Heisenberg ring of four spins with a mode that stretches two bonds

With Pauli matrices X, Y, Z, and no cut-off on the quanta, whose energy is the unit,
H = h + a†a + gV(a + a†), g = 0.3,
h = 0.5(Z₁ + Z₂ + Z₃ + Z₄) + 0.5(X₁X₂ + Y₁Y₂ + Z₁Z₂ + X₁X₄ + Y₁Y₄ + Z₁Z₄ + X₂X₃ + Y₂Y₃ + Z₂Z₃ + X₃X₄ + Y₃Y₄ + Z₃Z₄),
V = X₁X₄ + Y₁Y₄ + Z₁Z₄ + X₂X₃ + Y₂Y₃ + Z₂Z₃.
Enclose the lowest energy E.

Bounds, which may include a small safety margin, are rounded outwards (lower ones down, upper ones up). Gaps come from the printed numbers.

h has the lowest level −4.000. With |A|² = A†A, dropping |a + gV|² leaves h − 0.09V² ≥ −6.793, where
V² = 6 − 2(X₁X₄ + Y₁Y₄ + Z₁Z₄ + X₂X₃ + Y₂Y₃ + Z₂Z₃) + 2(X₁X₂X₃X₄ + X₁Y₂Y₃X₄ + X₁Z₂Z₃X₄ + Y₁X₂X₃Y₄ + Y₁Y₂Y₃Y₄ + Y₁Z₂Z₃Y₄ + Z₁X₂X₃Z₄ + Z₁Y₂Y₃Z₄ + Z₁Z₂Z₃Z₄).
The bound ignores the commutators
C = [h, V] = −i(X₁Y₂Z₃ − X₁Z₂Y₃ − Y₁X₂Z₃ + Y₁Z₂X₃ + Z₁X₂Y₃ − Z₁Y₂X₃ − X₁Y₂Z₄ + X₁Z₂Y₄ + Y₁X₂Z₄ − Y₁Z₂X₄ − Z₁X₂Y₄ + Z₁Y₂X₄ + X₁Y₃Z₄ − X₁Z₃Y₄ − Y₁X₃Z₄ + Y₁Z₃X₄ + Z₁X₃Y₄ − Z₁Y₃X₄ − X₂Y₃Z₄ + X₂Z₃Y₄ + Y₂X₃Z₄ − Y₂Z₃X₄ − Z₂X₃Y₄ + Z₂Y₃X₄),
D = [V, C] = −8(X₁X₂ + Y₁Y₂ + Z₁Z₂ − X₁X₃ − Y₁Y₃ − Z₁Z₃ − X₂X₄ − Y₂Y₄ − Z₂Z₄ + X₃X₄ + Y₃Y₄ + Z₃Z₄) + 8(X₁X₂Y₃Y₄ + X₁X₂Z₃Z₄ − X₁Y₂X₃Y₄ − X₁Z₂X₃Z₄ − Y₁X₂Y₃X₄ + Y₁Y₂X₃X₄ + Y₁Y₂Z₃Z₄ − Y₁Z₂Y₃Z₄ − Z₁X₂Z₃X₄ − Z₁Y₂Z₃Y₄ + Z₁Z₂X₃X₄ + Z₁Z₂Y₃Y₄),
C†C = 24 − 8(X₁X₂ + Y₁Y₂ + Z₁Z₂ + X₁X₃ + Y₁Y₃ + Z₁Z₃ + X₁X₄ + Y₁Y₄ + Z₁Z₄ + X₂X₃ + Y₂Y₃ + Z₂Z₃ + X₂X₄ + Y₂Y₄ + Z₂Z₄ + X₃X₄ + Y₃Y₄ + Z₃Z₄) + 24(X₁X₂X₃X₄ + Y₁Y₂Y₃Y₄ + Z₁Z₂Z₃Z₄) + 8(X₁X₂Y₃Y₄ + X₁X₂Z₃Z₄ + X₁Y₂X₃Y₄ + X₁Y₂Y₃X₄ + X₁Z₂X₃Z₄ + X₁Z₂Z₃X₄ + Y₁X₂X₃Y₄ + Y₁X₂Y₃X₄ + Y₁Y₂X₃X₄ + Y₁Y₂Z₃Z₄ + Y₁Z₂Y₃Z₄ + Y₁Z₂Z₃Y₄ + Z₁X₂X₃Z₄ + Z₁X₂Z₃X₄ + Z₁Y₂Y₃Z₄ + Z₁Y₂Z₃Y₄ + Z₁Z₂X₃X₄ + Z₁Z₂Y₃Y₄).

Eigenstates have ⟨[H, Va]⟩ = ⟨(C − V)a − gV²⟩ = 0. Adding cg times this and its adjoint turns the square into |a + g(1 − c)V − gcC|², and leaves h − g²[(1 + c²)V² − c(1 − c)D + c²C†C]. Its lowest level, a lower bound on E for any c, is at least −6.653 at c = 0.03, −6.597 at 0.05, −6.584 at 0.1, −6.745 at 0.15 and −7.065 at 0.2 (near the best of eleven values tried, 9 ms in all). For c = 0.1 the operator is
h − 0.0909V² + 0.0081D − 0.0009C†C = −0.567 + 0.5(Z₁ + Z₂ + Z₃ + Z₄) + 0.4424(X₁X₂ + Y₁Y₂ + Z₁Z₂ + X₃X₄ + Y₃Y₄ + Z₃Z₄) + 0.072(X₁X₃ + Y₁Y₃ + Z₁Z₃ + X₂X₄ + Y₂Y₄ + Z₂Z₄) + 0.689(X₁X₄ + Y₁Y₄ + Z₁Z₄ + X₂X₃ + Y₂Y₃ + Z₂Z₃) − 0.2034(X₁X₂X₃X₄ + Y₁Y₂Y₃Y₄ + Z₁Z₂Z₃Z₄) + 0.0576(X₁X₂Y₃Y₄ + X₁X₂Z₃Z₄ + Y₁Y₂X₃X₄ + Y₁Y₂Z₃Z₄ + Z₁Z₂X₃X₄ + Z₁Z₂Y₃Y₄) − 0.072(X₁Y₂X₃Y₄ + X₁Z₂X₃Z₄ + Y₁X₂Y₃X₄ + Y₁Z₂Y₃Z₄ + Z₁X₂Z₃X₄ + Z₁Y₂Z₃Y₄) − 0.189(X₁Y₂Y₃X₄ + X₁Z₂Z₃X₄ + Y₁X₂X₃Y₄ + Y₁Z₂Z₃Y₄ + Z₁X₂X₃Z₄ + Z₁Y₂Y₃Z₄).

The adiabatic bound works with the coordinate q = (a + a†)/2 instead. The zero-point energy of an oscillator of frequency κ gives a†a ≥ (1 − κ²)q² − (1 − κ)/2, and what is left can be minimized at each q. The lowest level of h + 0.6qV is concave in q, so it lies above its chords, and its slope is at most 3.6 in size. At q = −2.4, −2, …, 2.4 it is at least −4.186, −3.777, −3.407, −3.117, −3.002, −3.253, −4.001, −5.096, −6.356, −7.69, −9.061, −10.454, −11.859. With κ = 0.1 the worst piece is −3.489 − 3.4825q + 0.99q² − 0.45, at q ≈ 1.759, so E ≥ −7.002. A finer and wider grid gives −7.000 at κ = 0.1, and a coherent state at q = 1.7 gives E ≤ −6.517.

Ritz gives −4.991 with 1 quantum, −5.593 with 2, −6.212 with 4, −6.516 with 8 and −6.5326150 with 16. From below, E ≥ x if every 16×16 pivot Fₙ = h + n − x − (n + 1)g²VFₙ₊₁⁻¹V is positive, where a completed square shows Fₙ ≥ n/2 for large n. With that and Ritz at 31 quanta, E is in [−6.5326155, −6.5326154] (40 ms). Relative to the shift from h's level (≈ 2.53) the gaps are 10% (square), 2.0% (commutator) and 18% (adiabatic).

uncertified means | h | V² | D | C†C
lowest level at c = 0 | −3.82 | 33.05 | 64.17 | 192.00
at c = 0.1 | −3.50 | 35.15 | 35.67 | 192.00
Ritz state, with ⟨a†a⟩ ≈ 3.0 | −3.52 | 35.04 | 36.88 | 192.00

As g varies, with the lower bounds on the left:
g | square | commutator (c) | adiabatic (κ) | E | coherent state
0.075 | −4.159 | −4.121 (0.15) | −4.350 (0.65) | [−4.109, −4.108] | −4.096
0.15 | −4.653 | −4.525 (0.15) | −4.863 (0.35) | [−4.489, −4.488] | −4.458
0.225 | −5.518 | −5.314 (0.1) | −5.707 (0.15) | [−5.271, −5.270] | −5.245
0.3 | −6.793 | −6.584 (0.1) | −7.000 (0.1) | [−6.533, −6.532] | −6.517
0.45 | −10.631 | −10.458 (0.05) | −10.923 (0.05) | [−10.434, −10.433] | −10.429
0.6 | −16.179 | −16.058 (0.03) | −16.542 (0) | [−16.044, −16.043] | −16.034